Exact dimer ground states of a spin-1 chain with one dimer per cell

Each cell n ∈ ℤ has spins aₙ and bₙ of length 1 (ħ = 1), in that order. With Tₙ = aₙ + bₙ,

H = D + λV, D = Σₙ 0.5 Tₙ², V = Σₙ [bₙ·Tₙ₊₁ − aₙ₊₁·Tₙ].

Singlets on these dimers have energy 0. Bracket the range −λ₋ ≤ λ ≤ λ₊ in which no state is lower.

Bounds are rounded outwards (lower ones down, upper ones up), but values after ≈ are rounded to the nearest. Percentages come from the printed bounds.

If C is a spin, or a sum of spins, outside a dimer of total spin T, and has length at most ℓ, then −r T²/2 ≤ C·T ≤ ℓ T²/2, with r = 1 for ℓ = ½ and ℓ + 1 otherwise, the triplet being the worst case. H ≥ 0 as long as each dimer's term in D pays for its terms in λV.

For λ > 0, the terms of V, grouped by dimer, obey bₙ₋₁·Tₙ − aₙ₊₁·Tₙ ≥ −(2 + 1) Tₙ²/2, so λ₊ ≥ 1/3. H is also the sum of the translates of

0.1 T₁² + 0.3 T₂² + 0.1 T₃² + λ[0.5 b₁·T₂ + 0.5 b₂·T₃ − 0.5 a₂·T₁ − 0.5 a₃·T₂],

which on a₁…b₃ first turns negative at |λ| = 0.4809 for total spin 1, 0.5122 for 2, 0.6067 for 3 and 0.6976 for 4 (and no sooner for any other), so λ₊ ≥ 0.48.

Any state with ⟨λV⟩ < 0 wins once |λ| > ⟨D⟩/|⟨V⟩|. Trial states that gained little or nothing are left out. As a product state that repeats every two cells, couple b₁ + a₂ (spin 2) with b₂ to total spin 1, pointing up, so that, for example, ⟨b₁·b₂⟩ = −3/2, ⟨bᶻ₁⟩ = 3/4 and ⟨bᶻ₂⟩ = −1/2; point a₁ up. Per cell this has ⟨D⟩ = 13/8 and ⟨V⟩ = −27/16, so λ₊ ≤ 26/27 ≈ 0.9630. The best state of a finite run, with singlets elsewhere, gives λ₊ ≤ 0.8327 on a₁…b₂ (total spin 1), 0.6372 on a₁…b₃ (1) and 0.5812 on a₁…b₄ (1). Matrix-product states of bond dimension χ give λ₊ ≤ 0.7954/1.3774 ≤ 0.5775 (χ = 4), 0.5869/1.0777 ≤ 0.5446 (χ = 8), 0.35512/0.66667 ≤ 0.5327 (χ = 16) and 0.33877/0.63729 ≤ 0.5316 (χ = 32). The shares printed above for a₁…b₃ are rounded, so its optimized bound below is higher. Sharing each term among its copies in a cluster, equally or optimally, gives these lower bounds on λ₊:

best cluster tried of each length | equal shares | optimized | short of 0.5316 by | time
a₁…b₂ | 0.416 | 0.416 | 22% | 0.03 s
a₁…a₃ | 0.383 | 0.423 | 20% | 0.04 s
a₁…b₃ | 0.424 | 0.481 | 9.5% | 0.09 s
a₁…a₄ | 0.417 | 0.481 | 9.5% | 0.4 s
a₁…b₄ | 0.435 | 0.499 | 6.1% | 5 s

So 0.499 ≤ λ₊ ≤ 0.5316. The lower bound comes from the row a₁…b₄, and the upper from the state with χ = 32, by separate certificates that are not printed.

For λ < 0, the terms of −V, grouped by dimer, obey aₙ₊₁·Tₙ − bₙ₋₁·Tₙ ≥ −(2 + 1) Tₙ²/2, so λ₋ ≥ 1/3. H is also the sum of the translates of

0.1 T₁² + 0.3 T₂² + 0.1 T₃² + λ[0.5 b₁·T₂ + 0.5 b₂·T₃ − 0.5 a₂·T₁ − 0.5 a₃·T₂],

which on a₁…b₃ first turns negative at |λ| = 0.4809 for total spin 1, 0.5122 for 2, 0.6067 for 3 and 0.6976 for 4 (and no sooner for any other), so λ₋ ≥ 0.48.

As a product state that repeats every two cells, couple b₁ + a₂ (spin 2) with a₁ to total spin 1, pointing up, so that, for example, ⟨a₁·b₁⟩ = −3/2, ⟨bᶻ₁⟩ = 3/4 and ⟨aᶻ₁⟩ = −1/2; point b₂ up. Per cell this has ⟨D⟩ = 13/8 and ⟨V⟩ = 27/16, so λ₋ ≤ 26/27 ≈ 0.9630. Finite runs give λ₋ ≤ 0.8327 on a₁…b₂ (total spin 1), 0.6372 on a₁…b₃ (1) and 0.5812 on a₁…b₄ (1). Matrix-product states give λ₋ ≤ 0.7954/1.3774 ≤ 0.5775 (χ = 4), 0.5869/1.0777 ≤ 0.5446 (χ = 8), 0.35513/0.66668 ≤ 0.5327 (χ = 16) and 0.33876/0.63728 ≤ 0.5316 (χ = 32). The shares printed above for a₁…b₃ are rounded, so its optimized bound below is higher. Clusters give these lower bounds on λ₋:

best cluster tried of each length | equal shares | optimized | short of 0.5316 by | time
a₁…b₂ | 0.416 | 0.416 | 22% | 0.02 s
b₁…b₃ | 0.383 | 0.423 | 20% | 0.04 s
a₁…b₃ | 0.424 | 0.481 | 9.5% | 0.08 s
b₁…b₄ | 0.417 | 0.481 | 9.5% | 0.3 s
a₁…b₄ | 0.435 | 0.499 | 6.1% | 3 s

So 0.499 ≤ λ₋ ≤ 0.5316. The lower bound comes from the row a₁…b₄, and the upper from the state with χ = 32, by separate certificates that are not printed.